C–H stretches of thioacetyl bromide with 3 quanta

In thioacetyl bromide (SMILES CC(=S)Br), take 3 C–H bonds that share their C atom, and no other motion. With Δrᵢ a bond's extension and Morse parameters a = (1.92, 1.93, 1.93) Å⁻¹, let xᵢ = aᵢΔrᵢ ∈ ℝ, pᵢ = −i∂/∂xᵢ and yᵢ = 1 − exp(−xᵢ). Masses, angles and B3LYP/def2-SVP force constants, rounded, give in cm⁻¹

H = 66.8p₁² + 67.5(p₂² + p₃²) − 3.52(p₁p₂ + p₁p₃) − 3.01p₂p₃ + 37000y₁² + 35500(y₂² + y₃²) + 160(y₁y₂ + y₁y₃) + 370y₂y₃.

With eigenvalues E₀ ≤ E₁ ≤ … counted by multiplicity, enclose the cluster E₁₀ to E₁₉, in which the bonds share 3 quanta. All claims are about this model, not about experiment.

Bounds, including derived ones and the highest Ritz value, are rounded outwards (lower ones down, upper ones up), and the fraction paid for each cross term is rounded up. Percentages come from the printed numbers.

Uncoupled, the Morse levels are 3144.265(v + ½) − 66.8(v + ½)² for bond 1 and 3095.965(v + ½) − 67.5(v + ½)² for bonds 2, 3. In products of those states the cluster's diagonal energies are 13250.1 for |300⟩; 13468.4 for |210⟩, |201⟩; 13417.5 for |120⟩, |102⟩; 13553.2 for |111⟩; 13097.4 for |030⟩, |003⟩; 13368.8 for |021⟩, |012⟩. Moving one quantum gives elements such as ⟨300|H|210⟩ = −56.5, ⟨210|H|201⟩ = −24.7, ⟨210|H|120⟩ = −65.3, ⟨210|H|111⟩ = −47.9 and ⟨120|H|111⟩ = −33.7; for harmonic bonds 1 and 2 with a single quantum it would be −1.76·23.23 + 80/23.23 = −37.4, where 23.23 is the geometric mean of √(37000/66.8) and √(35500/67.5). The eigenvalues of this block are the usual local-mode estimate, and are not bounds.

To count levels, pay for each cross term out of its two squares (2|ab| ≤ a² + b²). That leaves (0.946, 0.95, 0.95) of the pᵢ² terms and (0.994, 0.991, 0.991) of the yᵢ² terms, so H is at least a sum of Morse oscillators with levels 3049.003(v + ½) − 63.1928(v + ½)² for bond 1 and 3003.964(v + ½) − 64.125(v + ½)² for bonds 2, 3. It gives E₁₀ ≥ 12722.9, which is 350 too low. But it has just 20 states with at most 3 quanta, and the lowest of the others, |004⟩, proves E₂₀ ≥ 15213.9.

That is 1611 above the highest Ritz value in those 20 products, 13602.83, so Temple's inequality, with that Ritz vector's variance, gives E₁₉ ≥ 13594.62. For the other levels it would divide by spacings inside the cluster. Lehmann's method needs only the outer gap: if (H − λ)(H − 15213.9) is negative on a j-dimensional space, then E_(20−j) > λ. The table gives the distance between Lehmann's and Ritz's bounds before rounding (but with their floating-point margins), for three levels and for the widest in the cluster, which is also given relative to the cluster's spread of 527.

quanta in the basis | functions | E₀ | E₁₀ | E₁₉ | widest | widest/spread | time
≤ 3 | 20 | 0.0038 | 8.8 | 8.2 | 14 | 2.7% | 50 ms
≤ 5 | 56 | 4.6×10⁻⁵ | 1.4 | 1.2 | 2.0 | 0.38% | 80 ms
≤ 7 | 120 | 1.7×10⁻⁶ | 0.028 | 0.023 | 0.032 | 0.0061% | 300 ms
≤ 9 | 220 | 8.3×10⁻⁷ | 0.0011 | 0.00066 | 0.0011 | 0.00021% | 900 ms

The best enclosures are 4617.06298 ≤ E₀ ≤ 4617.06299 and the following. The last column is the Ritz state's weight on products with all quanta in one bond, uncertified.

level | enclosure | block's eigenvalue | which is | weight
E₁₀ | [13073.3349, 13073.3361] | 13076.35 | too high | 0.91
E₁₁ | [13078.7707, 13078.7719] | 13081.65 | too high | 0.95
E₁₂ | [13211.3158, 13211.3170] | 13214.66 | too high | 0.80
E₁₃ | [13293.1596, 13293.1608] | 13296.75 | too high | 0.14
E₁₄ | [13374.3692, 13374.3702] | 13377.33 | too high | 0.05
E₁₅ | [13383.7032, 13383.7042] | 13386.87 | too high | 0.10
E₁₆ | [13427.6017, 13427.6025] | 13429.65 | too high | 0.002
E₁₇ | [13504.0125, 13504.0134] | 13506.06 | too high | 0.05
E₁₈ | [13533.4061, 13533.4068] | 13535.23 | too high | 0.003
E₁₉ | [13600.4943, 13600.4950] | 13602.56 | too high | 0.01

The same calculation encloses the lower clusters. The lowest 3 levels of a cluster span [124.71, 124.72] with 1 quantum, [105.84, 105.85] with 2 and [137.97, 137.99] with 3.

Gaps and ratios use the printed bounds unless stated. Intermediate decimals and uncertified values are each rounded from full precision.